Closed-form bounds for a benzenoid C₂₄H₁₄ hydrocarbon of six rings in the Hubbard model

The molecule is C₂₄H₁₄, with the SMILES c1ccc2c(c1)cc1c3ccccc3c3cccc4ccc2c1c43. Its 24 carbons, numbered in that order, have one π orbital each, and the 29 bonds are 1–2–3–4–5–6, 7–8–…–24, 1–6, 4–22, 5–7, 8–23, 9–14, 15–24 and 19–24. The Hamiltonian is H = −t Σ hᵢⱼ + U Σ nᵢ↑nᵢ↓, where hᵢⱼ = Σσ (c†ᵢσ cⱼσ + h.c.) hops along a bond. Here t = 1 and U = 2.4, so energies are in units of t.

We bracket E₀, the lowest energy of this finite lattice model with 24 π electrons, from the bond graph and its spectrum. Working figures are rounded, while bounds come from interval arithmetic.

Bounds are rounded outwards (lower ones down, upper ones up), and working figures to the nearest. Gaps and percentages come from the printed bounds, and a percentage after “at least” is rounded down.

The graph is bipartite, with the 12 atoms 1, 3, 5, 8, 10, 12, 14, 16, 18, 20, 22 and 24 on one sublattice and 12 on the other, so by Lieb's theorem the ground state has spin 0. Its adjacency matrix A has no zero eigenvalues, and the eigenvalues are ±x, where y = x² solves y¹² − 29y¹¹ + 362y¹⁰ − … + 289 = 0. So x = 2.6229, 2.2449, 2.0898, 1.7558, 1.5754, 1.3984, 1.2317, 1.1282, 1, 0.8212, 0.7424 and 0.4216. Dropping the repulsion gives E₀ ≥ −2Σx ≥ −34.065.

At half filling the repulsion equals 1.2Σ(nᵢ − 1)². Shared equally among each atom's bonds, it leaves 29 dimers, whose lowest states are singlets at w/2 − √(w²/4 + 4), with w the mean of 2.4/degree over the two ends.

degrees | bonds | w | energy ≥
2 and 2 | 9 | 6/5 | −1.4881
2 and 3 | 10 | 1 | −1.5616
3 and 3 | 10 | 4/5 | −1.6397

These add up to −45.4059, worse than dropping the repulsion. Give each atom all of its repulsion and half of each hop. Its d neighbours act as one orbital with hopping √d/2, so that star's lowest energy is 0.6 − √(0.36 + d). With 14 of degree 2 and 10 of degree 3, E₀ ≥ −14×0.9363 − 10×1.2331 = −25.4392.

Langer and Mattis's bound splits H − 14.4 by spin, into two copies of Tσ + 0.6Σsᵢ(nᵢσ − ½), where Tσ is one spin's hopping and sᵢ = 2nᵢ,−σ − 1 = ±1 is conserved. With s the diagonal matrix of those signs, each is at least −½tr√(A² + 0.36 − 0.6(As + sA)). Changing sign on one sublattice reverses only the last term, so by concavity it can be dropped:
E₀ ≥ 14.4 − tr√(A² + 0.36) ≈ 14.4 − 2(2.6907 + 2.3237 + 2.1742 + 1.8555 + 1.6858 + 1.5217 + 1.3701 + 1.2778 + 1.1662 + 1.0170 + 0.9545 + 0.7333) = −23.1410, and the certified bound is E₀ ≥ −23.142.

For upper bounds, let the two spins fill the negative levels of −A with opposite staggered potentials ±Δ. At Δ = 0.3, with ω = √(x² + Δ²), each eigenvalue ±x contributes −x²/ω to the hopping energy and Δ/ω to the total staggered moment.

x | eigenvalues | ω | x²/ω | Δ/ω
2.6229 | 2 | 2.6400 | 2.6059 | 0.1136
2.2449 | 2 | 2.2649 | 2.2251 | 0.1325
2.0898 | 2 | 2.1112 | 2.0686 | 0.1421
1.7558 | 2 | 1.7812 | 1.7308 | 0.1684
1.5754 | 2 | 1.6037 | 1.5476 | 0.1871
1.3984 | 2 | 1.4302 | 1.3673 | 0.2098
1.2317 | 2 | 1.2677 | 1.1967 | 0.2366
1.1282 | 2 | 1.1674 | 1.0903 | 0.2570
1.0000 | 2 | 1.0440 | 0.9579 | 0.2874
0.8212 | 2 | 0.8743 | 0.7713 | 0.3431
0.7424 | 2 | 0.8007 | 0.6883 | 0.3747
0.4216 | 2 | 0.5174 | 0.3435 | 0.5798

The hopping energy is −33.1866, and the moment per atom is m = 0.25268. Each atom's double occupancy is (1 − mᵢ²)/4, and uneven moments only lower the total, so this spin-density wave's repulsion is at most 14.4(1 − m²) ≈ 13.4806, and E₀ ≤ −19.705. A self-consistent unrestricted determinant reaches −19.728, with |n↑ − n↓| = 0.41 (7), 0.36 (20), 0.35 (18), 0.34 (6, 16), 0.33 (21), 0.32 (3), 0.30 (1, 2, 10, 13), 0.29 (17), 0.28 (11, 12), 0.26 (8, 22), 0.25 (15), 0.24 (4), 0.23 (9, 14, 23), 0.22 (5, 19) and 0.21 (24) on the atoms in brackets.

The free determinant Φ can also be mixed with Σ(nᵢ↑ − ½)(nᵢ↓ − ½)Φ. Φ's bond orders pᵢⱼ = (sign A)ᵢⱼ run from 0.420 on 8–9 to 0.754 on 20–21. Before rounding, they have Σp⁴ = 3.977 over all pairs and Σp³ = 6.240 over bonds. By Wick's theorem the new state has norm² v = (24 + 2×3.977)/16 = 1.997, and lies (34.065 + 2×6.240)/(4v) = 5.827 above Φ. This two-state mixture has about −19.665 + 2.9135 − √(2.9135² + 5.76v), and gives E₀ ≤ −21.222.

With the two-state mixture, −23.142 ≤ E₀ ≤ −21.222, a gap of 9.0% of that state's binding energy from separate atoms. A matrix-product state of bond dimension 200 reaches −21.789, so at least 29% of that gap is on the upper side. Redoing the closed-form constructions at other U, with Δ retuned (to 0, the free determinant, for U ≤ 2), gives:

U | E₀ ≥ | ≤ spin-density wave | ≤ two-state mixture | gap to the best of these
0.5 | −31.234 | −31.064 | −31.149 | 0.27%
1 | −28.726 | −28.064 | −28.389 | 1.2%
2 | −24.549 | −22.064 | −23.210 | 5.8%
4 | −18.641 | −13.287 | −13.510 | 38%
8 | −12.132 | −7.076 | 5.174 | 71%
16 | −6.853 | −3.602 | 42.051 | 90%